Intermediate Hamiltonians for the Morse potential

In the continuum in three dimensions, H = −∇² + V(r) (ħ = 1, mass ½), with V(r) = 300(12e^(−2r) − 2e^(−r)). Bound the lowest level E with ℓ = 0 and with ℓ = 1, by splitting off a solvable Coulomb Hamiltonian H₀ and projecting the rest on N functions. Errors, in brackets, are relative to the binding energy.

Bounds are rounded outwards (lower ones down, upper ones up), and the Sturmians' κ and Z in the safe direction. Errors come from the printed numbers.

Write H = H₀ + W with W > 0. By Cauchy–Schwarz, W ≥ Σ|i⟩(B⁻¹)ᵢⱼ⟨j| for any N functions, where Bᵢⱼ = ⟨i|1/W|j⟩. Bazley takes H₀'s lowest eigenstates, so the levels are bounded below by those of an N×N matrix, but capped at the first level of H₀ that is left out. Ritz's upper bound uses ⟨i|W|j⟩ in place of B⁻¹. Integrals and eigenvalues are enclosed in interval arithmetic, and errors are measured from the middle of a validated node count's interval. The tables give that matrix's lowest eigenvalue, the cap, and the resulting bounds.

For ℓ = 0, −20.26 < E < −20.24, and the next level is between −12.26 and −12.24. The base potential −70/r leaves W = 70/r − 600e^(−r) + 3600e^(−2r). H₀'s levels begin −1225, −306.25 and −1225/9, and its first two reduced radial functions are r e^(−35r) and (1 − 35r/2)r e^(−35r/2). In the first, ⟨1/W⟩ ≈ 0.0002152346, whose inverse 4646.09 replaces ⟨W⟩ ≈ 5183.25. For N = 2, with normalized functions, B ≈ [[0.000215235, −0.0000297747], [−0.0000297747, 0.000404680]] and B⁻¹ ≈ [[4693.86, 345.355], [345.355, 2496.50]].
N | matrix's lowest | cap | lower | Ritz | lower, next level
1 | 3421.1 | −306.25 | −307 (1420%) | 3959 (19700%) | −307 (2410%)
2 | 2102.9 | −1225/9 | −137 (577%) | 2176 (10800%) | −137 (1020%)
3 | 1200.2 | −76.5625 | −76.6 (278%) | 1310 (6570%) | −76.6 (525%)
4 | 509.6 | −49 | −49.0 (142%) | 632 (3220%) | −49.0 (300%)
6 | −6.49 | −25 | −25.0 (23%) | 44.0 (317%) | −25.0 (104%)
The cap sets the lower bound on E at N = 1, 2, 3, 4 and 6.

Bound Coulomb states are not complete, but the Sturmians Sₙ, which are r e^(−κr) times Laguerre polynomials orthonormal in the weight 1/r, are. With a base −Z/r, they make H₀ + κ² diagonal, with entries 2κ(n + 1) − Z for n = 0, 1, …. Projecting W on Sₙ/r then proves E ≥ −κ² if that diagonal plus B⁻¹ is positive, and no omitted entry is negative. Any Z ≥ 66 keeps W positive, and Z is taken about as large as the omitted entries allow. The Ritz column uses its own κ, at which −κ² is its result. For N = 1, κ = 17.5 and Z = 70 give the entries −35 and 0, and B⁻¹ ≈ 181.697 lifts the first to 150. For N = 2, κ = 11.67 and Z = 70 give the entries −46.66, −23.32 and 0.02. Then B ≈ [[0.00448977, 0.00163620], [0.00163620, 0.00383520]], and the sum [[217.072, −112.515], [−112.515, 285.425]] has determinant 49000.
N | κ | Z | lower | Sturmian Ritz | time
1 | 17.5 | 70 | −307 (1420%) | none found | 0.1 s
2 | 11.67 | 70 | −137 (577%) | none found | 0.4 s
3 | 8.75 | 70 | −76.6 (278%) | −2.9 (86%) | 0.8 s
4 | 7 | 70 | −49.0 (142%) | −6.2 (69%) | 1.1 s
6 | 5 | 70 | −25.0 (23%) | −14.3 (29%) | 2.0 s
From below, these Sturmians don't beat the best result with six bound states.

For ℓ = 1, −19.951 < E < −19.950, and the next level is between −12.00 and −11.99. With the base −70/r, H₀'s levels begin −306.25, −1225/9 and −76.5625, and its first two reduced radial functions are r²e^(−35r/2) and (1 − 35r/6)r²e^(−35r/3). In the first, ⟨1/W⟩ ≈ 0.0003715714, whose inverse 2691.27 replaces ⟨W⟩ ≈ 2818.01. For N = 2, with normalized functions, B ≈ [[0.000371571, −0.0000646142], [−0.0000646142, 0.000679692]] and B⁻¹ ≈ [[2736.51, 260.144], [260.144, 1495.98]].
N | matrix's lowest | cap | lower | Ritz | lower, next level
1 | 2385.0 | −1225/9 | −137 (587%) | 2512 (12700%) | −137 (1040%)
2 | 1300.0 | −76.5625 | −76.6 (284%) | 1420 (7220%) | −76.6 (539%)
3 | 552.5 | −49 | −49.0 (146%) | 684 (3530%) | −49.0 (309%)
4 | 142.2 | −1225/36 | −34.1 (71%) | 248 (1340%) | −34.1 (184%)
6 | −21.03 | −1225/64 | −21.1 (5.8%) | −11.0 (45%) | −19.2 (60%)
The cap sets the lower bound on E at N = 1, 2, 3 and 4.

With Sturmians, the entries are 2κ(n + 2) − Z. For N = 1, κ = 11.67 and Z = 70 give the entries −23.32 and 0.02, and B⁻¹ ≈ 366.440 lifts the first to 340. For N = 2, κ = 8.75 and Z = 70 give the entries −35, −17.5 and 0. Then B ≈ [[0.002381907, 0.0005058185], [0.0005058185, 0.002472634]], and the sum [[403.898, −89.7839], [−89.7839, 405.294]] has determinant 160000.
N | κ | Z | lower | Sturmian Ritz | time
1 | 11.67 | 70 | −137 (587%) | none found | 0.1 s
2 | 8.75 | 70 | −76.6 (284%) | −2.3 (88%) | 0.4 s
3 | 7 | 70 | −49.0 (146%) | −5.5 (72%) | 0.7 s
4 | 5.84 | 70 | −34.2 (71%) | −9.5 (52%) | 1.1 s
6 | 4.516 | 72.2 | −20.40 (2.3%) | −17.3 (13%) | 1.9 s
From below, six Sturmians beat the best result with six bound states.